Densest packings on the Shastry–Sutherland lattice that avoid given separations

The infinite Shastry–Sutherland lattice has sites (1,−2), (−2,−1), (2,1), (−1,2), repeated with periods (6,0) and (0,6), with metric R² = x² + y². Each site has an occupation n = 0 or 1. Pairs fall into symmetry classes, and no two particles may form a pair of an excluded class.

class | R² | example | pairs per site
2 | 10 | (2,1) to (−1,2) | 2
3 | 20 | (−2,−1) to (2,1) | 1
4 | 32 | (1,−2) to (5,2) | 1/2
6 | 36 | (−4,1) to (2,1) | 2
8 | 68 | (4,−1) to (−4,1) | 1
9 | 72 | (1,−2) to (−5,4) | 1

Bound the greatest density θ of this hard-core gas, over all configurations, when the excluded classes are {2, 3, 4}, {2, 3, 4, 6}, {2, 3, 4, 6, 8} or {2, 3, 4, 6, 8, 9}.

An inequality that holds in every state of a small cluster can be averaged over all the cluster's symmetry images. That makes it a linear constraint on θ = ⟨n⟩ and on each class's P = ⟨nᵢnⱼ⟩ in any configuration, periodic or not. Below, a, b, c, … are the values on a cluster's sites, in order, and brackets give the classes of their pairs.

Excluding {2, 3, 4}.
On the pair a (2,1), b (−1,2) [excluded], ⟨(1−a)(1−b)⟩ = 1 − 2θ ≥ 0. Hence θ ≤ 1/2.
On the right triangle a (1,−2), b (2,1), c (−1,2) [all pairs excluded], only one particle fits, so 1 − 3θ ≥ 0. Hence θ ≤ 1/3.
On the square a (1,−2), b (−2,−1), c (2,1), d (−1,2) [all pairs excluded], only one particle fits, so 1 − 4θ ≥ 0. Hence θ ≤ 1/4.
With particles only where x + y ≡ 2 mod 3 (4-site cell), θ = 1/4 is attained.

Excluding {2, 3, 4, 6}.
On (1,−2), (5,2), (−2,5) [ab excluded; ac, bc in a further class 7, with R² = 58], the integer N = a+b−c has ⟨N⟩ = θ and ⟨N²⟩ = 3θ − 4P₇, so N(N−1) ≥ 0 gives θ − 2P₇ ≥ 0. On a (1,−2), b (−2,−1), c (2,1), d (−1,2), e (5,2) [ab, ac, ad, ae, bc, bd, cd, ce, de excluded; be in 7], N = a+b+c+d+e has ⟨N⟩ = 5θ and ⟨N²⟩ = 5θ + 2P₇, so (N−1)(N−2) ≥ 0 gives 1 − 5θ + P₇ ≥ 0. Adding these two with weights 1 and 2 cancels P₇ and leaves 2 − 9θ ≥ 0. Hence θ ≤ 2/9.
With particles only at (−7,−4), (−5,−2), (4,−1), (2,1), (10,5), (8,7), (−1,8), (1,10), with periods (18,0), (0,18) (36-site cell), θ = 2/9 is attained.

Excluding {2, 3, 4, 6, 8}. The bound θ ≤ 2/9 still holds.
With the same packing, θ = 2/9 is attained.

Excluding {2, 3, 4, 6, 8, 9}.
On a (2,−5), b (8,−5), c (−1,−4), d (5,−4), e (7,−2), f (−2,−1), g (4,−1), k (2,1), l (8,1), m (−1,2), o (1,4), p (7,4), r (−2,5), s (4,5), add these lines, whose means follow the arrows:
  −2(a + b + c + f + g + k + l + p + r + s) → −20θ
  cg + ck + gp + kp − (dk + ek + gm + go) → 0, in a further class 5, with R² = 34
  2(bc + bp + cr + pr) − 2(ao + ds + ef + lm) → 0, in a further class 11, with R² = 82
Over 104 allowed states the least sum is −4, so 1 − 5θ ≥ 0. Hence θ ≤ 1/5.
With particles only where 4x + 3y ≡ 1, 8, 22, 29 mod 30 (20-site cell), θ = 1/5 is attained.

excluded classes | sites in the largest cluster that the bound uses | upper bound | packing's density | gap relative to that density
{2, 3, 4} | 4 | 1/4 | 1/4 | 0
{2, 3, 4, 6} | 5 | 2/9 | 2/9 | 0
{2, 3, 4, 6, 8} | 5 | 2/9 | 2/9 | 0
{2, 3, 4, 6, 8, 9} | 14 | 1/5 | 1/5 | 0